9 repelling beads joined by 13 springs

Classical beads a to i move in three dimensions. Each of the springs ab, af, bc, bg, bi, cd, cf, ch, de, ef, eh, ei, fg has the energy r²/2, and each of the 36 pairs of beads adds −ln r, r being their distance. Springs can cross. Enclose the lowest energy E₀.

Bounds are rounded outwards (lower ones down, upper ones up), the best c down, and energies in other dimensions up. Unless stated otherwise, gaps come from the printed bounds.

For any w > 0, −ln r ≥ m(w) − wr²/2 with m = (1 + ln w)/2, and equality at w = 1/r². Giving each pair a weight w leaves Σ m(w) plus a quadratic form in the positions, with the matrix Ω = L − L(w), where L is the springs' graph Laplacian and L(w) that of the weights. So Ω ⪰ 0 proves E₀ ≥ Σ m(w).

Equal weights. The degrees are 2, 4, 4, 2, 4, 4, 2, 2, 2, and det(λ − L) = λ(λ − 2)²(λ − 4)(λ² − 7λ + 9)(λ³ − 11λ² + 33λ − 24). Its lowest nonzero root, 1.07458, must cover the eigenvalue 9w of L(w), so w = 0.1193 (rounded down) and E₀ ≥ −20.28.

Paths. There are 13, 19, 4 pairs at graph distances D = 1, 2, 3. Try w = c/D². By Cauchy–Schwarz a pair's r² is at most D times the sum of r² along a shortest path, so it loads each spring there by c/D, shared equally among such paths. The loads, divided by c, are
bc ef: 1 + (13/3)/2 + (4/3)/3 = 3.6111
bi ei: 1 + 4/2 = 3
cf: 1 + (8/3)/2 + (4/3)/3 = 2.7778
af cd ch fg: 1 + (7/3)/2 + (4/3)/3 = 2.6111
ab bg de eh: 1 + (7/3)/2 + (2/3)/3 = 2.3889
Loads up to 1 keep Ω ⪰ 0, so c ≈ 0.2769. The unrounded c gives m ≈ −0.1420, −0.8352, −1.2406 and E₀ ≥ −22.68. Testing Ω directly allows c = 0.412, for −15.53.

Free weights. E is convex in the Gram matrix of the beads, so its minimum in 8 dimensions is easy to find, and its unrounded distances give the best w, here rounded down.
pairs | D | r | w | m | r in 3D
ab bg de eh | 1 | 1.459 | 0.469 | 0.1214 | 1.46
af cd ch fg | 1 | 1.608 | 0.386 | 0.0240 | 1.61
bc ef | 1 | 2.158 | 0.214 | −0.2709 | 2.16
bi ei | 1 | 1.724 | 0.336 | −0.0453 | 1.72
cf | 1 | 1.373 | 0.53 | 0.1826 | 1.37
ac cg df fh | 2 | 2.856 | 0.122 | −0.5519 | 2.86
ae bd bh eg | 2 | 3.404 | 0.0862 | −0.7255 | 3.41
ag dh | 2 | 1.673 | 0.357 | −0.0150 | 1.66
ai di gi hi | 2 | 3.035 | 0.108 | −0.6128 | 3.04
be | 2 | 2.330 | 0.184 | −0.3464 | 2.33
bf ce | 2 | 1.207 | 0.685 | 0.3108 | 1.21
ci fi | 2 | 2.476 | 0.163 | −0.4070 | 2.48
ad ah dg gh | 3 | 4.229 | 0.0559 | −0.9421 | 4.07–4.39
Ω has the diagonal 0.36, 1.471, 1.392, 0.36, 1.471, 1.392, 0.36, 0.36, 0.57, and exact elimination finds only the positive pivots 0.360, 0.687, 0.816, 0.02, 0.04, 0.01, 0.002, 0.002. So E₀ ≥ −11.767. Weights of 14 digits (<0.01 s) give −11.7291, and with the best of 150 descents in 3D,
−11.7291 ≤ E₀ ≤ −11.7229.

Relative to the spring energy, which the virial theorem fixes at 18, the gap is 48% with equal weights, 61% with paths, 21% with the best c and 0.034% with free weights. The relaxed optimum spans 4 dimensions (numerically), with Σx² = 20.1, 4.79, 1.40, 1.40 along its principal axes. The trial has Σx² = 20.2, 4.79, 2.77. Of the gap, from unrounded values, 0.1% is the quadratic form Ω, and the tangents lose 99.9%, led by the rows of ad (98.8%) and ag (1.0%). The best energies found in 1D (−7.2864) and in 2D (−11.3142) obey the same bound.